Lowest level of a quantum-well structure with 100 meV barriers

In this cross-section the outer rectangles reach to infinity. The inner columns are 4, 8 and 5 nm wide, and the inner rows, from the top, 5 and 6 nm high.

  1    2    3   [4]   5
 [6]  [7]  [8]  [9] [10]
 11  [12]  13  [14]  15
 16   17   18   19   20

Brackets mark the well material, with V = 0 and effective mass m = 0.35. Elsewhere V = 100 meV and m = 0.4. Bound the lowest level E of −∇·c∇ + V in the plane, where c = (38.1/m) meV·nm², and its binding energy below the continuum of the quantum wells. Where is the coarse lower bound's slack?

Bounds, including those on the binding energy, are rounded outwards (lower ones down, upper ones up). Gaps and binding energies come from the printed bounds.

In meV and nm, c = 108.9 in the well and 95.25 outside. Motion along any one column or row costs at least that line's one-dimensional lowest level ε.

line | well widths | ε ≥
column 1, 6, 11, 16 | 5 nm | 20.2
column 2, 7, 12, 17 | 11 nm | 6.1
column 3, 8, 13, 18 | 5 nm | 20.2
column 4, 9, 14, 19 | unbounded | 0
column 5, 10, 15, 20 | 5 nm | 20.2
row 1, 2, 3, 4, 5 | 5 nm | 20.2
row 6, 7, 8, 9, 10 | unbounded | 0
row 11, 12, 13, 14, 15 | 4 nm and 5 nm | 20.2
row 16, 17, 18, 19, 20 | no well | 100

The outermost lines put the continuum's edge between 20.2098 and 20.2099. With ε as the potential along the other axis, and the smaller c throughout, the adiabatic bound is E ≥ 9.7 by columns and 9.8 by rows. Hard walls around a 5 nm strip give E ≤ 108.9×π²/25 ≤ 43.0, too high to show binding.

Hersch's method gives each shared border its own number p, and adds p∫ψ² over that border to the energy on one side and −p∫ψ² on the other, which changes nothing in total. Each rectangle then separates into intervals with these Robin coefficients at their ends (c∂ψ/∂n + pψ = 0), and E is at least the lowest rectangle's level. The table gives each interval's two coefficients and its ground state, with rounded constants and coordinates measured within the rectangle, and adds up the exact levels, each rounded down.

rectangle | x ends: ground state | y ends: ground state | level ≥
1 | (open, −23): exp(0.241x) | (−87, open): exp(−0.913y) | 100 − 5.6 − 79.5 = 14.9
2 | (23, 50): cos(0.378x − 0.57) | (−97, open): exp(−1.02y) | 100 + 13.6 − 98.8 = 14.8
3 | (−50, −65): cosh(0.683x − 1.0) | (−63, open): exp(−0.661y) | 100 − 44.4 − 41.7 = 13.9
4 | (65, 64): sin(0.394x + 0.58) | (−19, open): exp(−0.175y) | 16.8 − 3.4 = 13.4
5 | (−64, open): exp(−0.672x) | (−64, open): exp(−0.672y) | 100 − 43.1 − 43.1 = 13.8
6 | (open, −22): exp(0.202x) | (61, 87): sin(0.408(5−y) + 0.47) | −4.5 + 18.1 = 13.6
7 | (22, −15): sinh(0.104x + 0.57) | (31, 97): sin(0.368(5−y) + 0.39) | −1.2 + 14.7 = 13.5
8 | (15, −19): cosh(0.177x + 1.0) | (68, 63): sin(0.396y + 0.56) | −3.5 + 17.0 = 13.5
9 | (19, 20): cos(0.249x − 0.61) | (20, 19): cos(0.249y − 0.64) | 6.7 + 6.7 = 13.4
10 | (−20, open): exp(−0.184x) | (69, 64): sin(0.397y + 0.56) | −3.7 + 17.1 = 13.4
11 | (open, −67): exp(0.703x) | (33, −61): cosh(0.641y + 0.61) | 100 − 47.2 − 39.1 = 13.7
12 | (67, 55): cos(0.447x − 0.94) | (103, −31): sinh(0.273y + 0.30) | 21.7 − 8.2 = 13.5
13 | (−55, −59): cosh(0.621x − 1.7) | (19, −68): cosh(0.714y + 0.29) | 100 − 36.8 − 48.6 = 14.6
14 | (59, 58): cos(0.381x − 0.96) | (100, −20): sinh(0.139y + 0.15) | 15.8 − 2.1 = 13.7
15 | (−58, open): exp(−0.609x) | (18, −69): cosh(0.725y + 0.27) | 100 − 35.4 − 50.1 = 14.5
16 | (open, −84): exp(0.882x) | (open, −33): exp(0.346y) | 100 − 74.1 − 11.5 = 14.4
17 | (84, 88): sin(0.523(4−x) + 0.51) | (open, −103): exp(1.08y) | 100 + 26.0 − 111.4 = 14.6
18 | (−88, −88): cosh(0.925x − 3.7) | (open, −19): exp(0.199y) | 100 − 81.6 − 3.8 = 14.6
19 | (88, 88): sin(0.448x + 0.45) | (open, −100): exp(1.05y) | 100 + 19.0 − 105.0 = 14.0
20 | (−88, open): exp(−0.924x) | (open, −18): exp(0.189y) | 100 − 81.4 − 3.5 = 15.1

Hence E ≥ 13.4, set by rectangles 4, 9 and 10. Subdividing tightens this. Each row below uses the optimal p on its grid for the lower bound, and Rayleigh–Ritz with piecewise biquadratic functions for the upper one. Those end in exponential tails.

parts per inner side | per open side | numbers p | lower | upper | gap/binding | time
1 | 1 | 31 | 13.59 | 15.96 | 41% | 7 ms
2 | 2 | 142 | 14.05 | 14.54 | 8.4% | 30 ms
4 | 4 | 604 | 14.27 | 14.41 | 2.4% | 70 ms
8 | 8 | 2488 | 14.359 | 14.394 | 0.60% | 0.4 s
16 | 17 | 10676 | 14.3831 | 14.3917 | 0.15% | 3.1 s

It binds by 5.8181 to 5.8268 meV (the table divides by the first), where the adiabatic bound allows 10.5 and the certificate 6.9.

With undivided rectangles, the best p makes all 20 levels equal, and their Lagrange multipliers act as probabilities. On the best trial state the 20 inequalities have a total slack of 14.3917 − 13.59 ≈ 0.80. The shares, uncertified, are:

rectangle | multiplier | trial probability | slack
9 | 37.1% | 41.8% | 8.3%
8 | 15.2% | 14.4% | 7.5%
4 | 16.2% | 14.0% | 9.4%
10 | 15.3% | 13.7% | 8.3%
14 | 11.1% | 10.7% | 6.1%
3, 5 (each) | 1.0% | 1.1% | 17.4%
13 | 0.8% | 1.0% | 11.7%
15 | 0.8% | 0.9% | 12.2%
7 | 0.9% | 0.8% | 0.4%
the other ten together | 0.6% | 0.5% | 1.3%